Order of two Bloch levels at M in a tetragonal lattice with space group P4₃22

A particle in the infinite continuum has H = −∇² + V, with

V = 0.2 C₁ + 0.2 C₂
C₁ = cos x + cos y
C₂ = sin x sin z + sin y cos z

The coordinates are the phases bᵢ·r of the cell's reciprocal basis, so ∇² = ∂x² + ∂y² + 1.5∂z², with energies in units of ħ²b₁²/2m. Reciprocal vectors G = (h, j, l) have integer entries, and |G|² = h² + j² + 1.5l².

At Bloch vector k = (1/2, 1/2, 0), sector A is even under (x, y, z) → (−y, −x, −z + 3π/2), and odd under (−x, −y, z + π). Sector B is even under (−x, y, −z) and (−y, −x, −z + 3π/2). Bound their lowest levels, E_A and E_B, and Δ = E_B − E_A.

Bounds are rounded outwards (lower ones down, upper ones up). Percentages and bounds on Δ come from the printed numbers.

Term by term V ≥ −(0.2×2 + 0.2×2) = −0.8, and subdividing the cell proves V ≥ v = −0.49.

Sector A has symmetrized waves of kinetic energy 0.5, 2, 2, …, of which eleven are needed.

function | kinetic energy t | mean square
f₁ = sin(x/2 − y/2) | 0.5 | 1/2
f₂ = cos(x/2 + y/2) cos z − cos(x/2 + y/2) sin z | 2 | 1/2
f₃ = cos(x/2 − y/2) cos z − cos(x/2 − y/2) sin z | 2 | 1/2
f₄ = sin(3x/2 + y/2) − sin(x/2 + 3y/2) | 2.5 | 1
f₅ = sin(3x/2 − y/2) + sin(x/2 − 3y/2) | 2.5 | 1
f₆ = cos(3x/2 + y/2) cos z − cos(x/2 + 3y/2) sin z | 4 | 1/2
f₇ = cos(3x/2 − y/2) sin z − cos(x/2 − 3y/2) cos z | 4 | 1/2
f₈ = sin(3x/2 − 3y/2) | 4.5 | 1/2
f₉ = cos(3x/2 − 3y/2) cos z − cos(3x/2 − 3y/2) sin z | 6 | 1/2
f₁₀ = sin(5x/2 − y/2) + sin(x/2 − 5y/2) | 6.5 | 1
f₁₁ = cos(5x/2 − y/2) sin z − cos(x/2 − 5y/2) cos z | 8 | 1/2

C₁f₁ = (1/2) f₅
C₂f₁ = −(1/2) f₂ − (1/2) f₇
Vf₁ = −0.1 f₂ + 0.1 f₅ − 0.1 f₇
C₁f₅ = f₁ + (1/2) f₄ + f₈ + (1/2) f₁₀
C₂f₅ = −(1/2) f₃ − (1/2) f₆ + (1/2) f₉ − (1/2) f₁₁
Vf₅ = 0.2 f₁ − 0.1 f₃ + 0.1 f₄ − 0.1 f₆ + 0.2 f₈ + 0.1 f₉ + 0.1 f₁₀ − 0.1 f₁₁

So f₁ has energy θ = 0.5, and squared couplings (after normalization) w₂ = 0.1² = 0.01, w₅ = 0.1²×2 = 0.02 and w₇ = 0.1² = 0.01. Orthogonal to f₁ and f₅, H ≥ t + v ≥ 2 − 0.49 = 1.51. So E = 0.477 is a lower bound if the Schur complement of H − E on f₁ and f₅ is nonnegative. Each other function lowers that by at most the product of its couplings over t + v − E, which leaves 1/2 × [[a, b], [b, c]], with
a = 0.023 − 0.01/1.033 − 0.01/3.033 ≥ 0.01002
c = 4.046 − 0.01/1.033 − 0.02/1.533 − 0.01/3.033 − 0.04/3.533 − 0.01/5.033 − 0.02/5.533 − 0.01/7.033 ≥ 4.00163
b = 0.2
As a > 0 and ac ≥ b², E_A ≥ 0.477. From above, f₁ + u f₅ has energy (0.5 + 0.4 u + 5 u²)/(1 + 2 u²), and u = −0.05 gives E_A ≤ 0.4901.

Sector B starts at t = 0.5, 2, 2.5, …, of which nine are needed.

function | t | mean square
g₁ = cos(x/2) cos(y/2) | 0.5 | 1/4
g₂ = cos(x/2) sin(y/2) cos z + sin(x/2) cos(y/2) sin z | 2 | 1/4
g₃ = cos(3x/2) cos(y/2) + cos(x/2) cos(3y/2) | 2.5 | 1/2
g₄ = sin(3x/2) cos(y/2) sin z + cos(x/2) sin(3y/2) cos z | 4 | 1/4
g₅ = cos(3x/2) sin(y/2) cos z + sin(x/2) cos(3y/2) sin z | 4 | 1/4
g₆ = cos(3x/2) cos(3y/2) | 4.5 | 1/4
g₇ = cos(3x/2) sin(3y/2) cos z + sin(3x/2) cos(3y/2) sin z | 6 | 1/4
g₈ = cos(5x/2) cos(y/2) + cos(x/2) cos(5y/2) | 6.5 | 1/2
g₉ = sin(5x/2) cos(y/2) sin z + cos(x/2) sin(5y/2) cos z | 8 | 1/4

C₁g₁ = g₁ + (1/2) g₃
C₂g₁ = (1/2) g₂ + (1/2) g₄
Vg₁ = 0.2 g₁ + 0.1 g₂ + 0.1 g₃ + 0.1 g₄
C₁g₃ = g₁ + (1/2) g₃ + g₆ + (1/2) g₈
C₂g₃ = −(1/2) g₂ + (1/2) g₅ + (1/2) g₇ + (1/2) g₉
Vg₃ = 0.2 g₁ − 0.1 g₂ + 0.1 g₃ + 0.1 g₅ + 0.2 g₆ + 0.1 g₇ + 0.1 g₈ + 0.1 g₉

Here θ = 0.5 + 0.2 = 0.7, and w₂ = 0.1² = 0.01, w₃ = 0.1²×2 = 0.02 and w₄ = 0.1² = 0.01. Keeping g₁ and g₃, with E = 0.6727 below 2 − 0.49:
a = 0.0273 − 0.01/0.8373 − 0.01/2.8373 ≥ 0.01183
c = 3.8546 − 0.01/0.8373 − 0.01/2.8373 − 0.04/3.3373 − 0.01/4.8373 − 0.02/5.3373 − 0.01/6.8373 ≥ 3.81986
|b| = |0.2 + 0.01/0.8373| ≤ 0.21195
As a > 0 and ac ≥ b², E_B ≥ 0.6727. From above, g₁ + u g₃ has energy (0.7 + 0.4 u + 5.2 u²)/(1 + 2 u²), and u = −0.052 gives E_B ≤ 0.6896.

So far 0.1826 ≤ Δ ≤ 0.2126, which already puts A lower. Now let P project on a sector's n functions of least kinetic energy, listed above or not. Ritz's upper bound ignores the rest. Schur's lower bound keeps the couplings to them, but lowers V to −0.49 among them. Aronszajn's lowers W = V + 0.49 ≥ 0 to WP(PWP)⁻¹PW, and also bounds the second level, which Temple's inequality needs.

sector | n | Ritz (upper) | Schur | Aronszajn | Temple | (upper − best lower)/splitting | time
A | 1 | 0.500 | 0.474 | 0.475 | 0.460 | 13% | 4 ms
A | 3 | 0.494 | 0.476 | 0.477 | 0.469 | 8.6% | 4 ms
A | 9 | 0.480406 | 0.480342 | 0.480343 | 0.480167 | 0.032% | 5 ms
A | 20 | 0.4803531 | 0.4803477 | 0.4803477 | 0.4803212 | 0.0027% | 5 ms
A | 47 | 0.48034802 | 0.48034801 | 0.48034801 | 0.48034798 | 5.0×10⁻⁶% | 9 ms
B | 1 | 0.700 | 0.669 | 0.670 | 0.652 | 15% | 4 ms
B | 3 | 0.6812 | 0.6780 | 0.6781 | 0.6743 | 1.6% | 5 ms
B | 7 | 0.678620 | 0.678590 | 0.678591 | 0.678482 | 0.015% | 5 ms
B | 16 | 0.67859357 | 0.67859305 | 0.67859305 | 0.67858965 | 0.00026% | 6 ms

Hence 0.19824503 ≤ Δ ≤ 0.19824556, and A is lower. Among all the levels at this k (uncertified), E_A is shared by bands 2 and 3 and E_B is band 4.

First-order perturbation theory gives Δ = 0.2. Second order gives 0.5 − 0.01/1.5 − 0.02/2 − 0.01/3.5 ≈ 0.480476 for A, which is provably too high, by about 0.065% of |Δ|. For B it gives 0.7 − 0.01/1.5 − 0.02/2 − 0.01/3.5 ≈ 0.680476, which is provably too high, by about 0.95% of |Δ|.

Against E_A ≈ 0.48034801, at n = 9 the Ritz value, 0.48040528, is 0.00005727 too high and the Schur bound, 0.48034200, is 0.00000601 too low. The omitted part of the state has mean kinetic energy 5.6 and mean potential −0.02 (uncertified), where the bound assumes −0.49. Giving every omitted function the least of their kinetic energies, 4.5, makes the Schur bound 0.48031678, which multiplies its error by 5.2. Using the floor −0.8 instead makes the Schur bound 0.48033730, which multiplies its error by 1.8.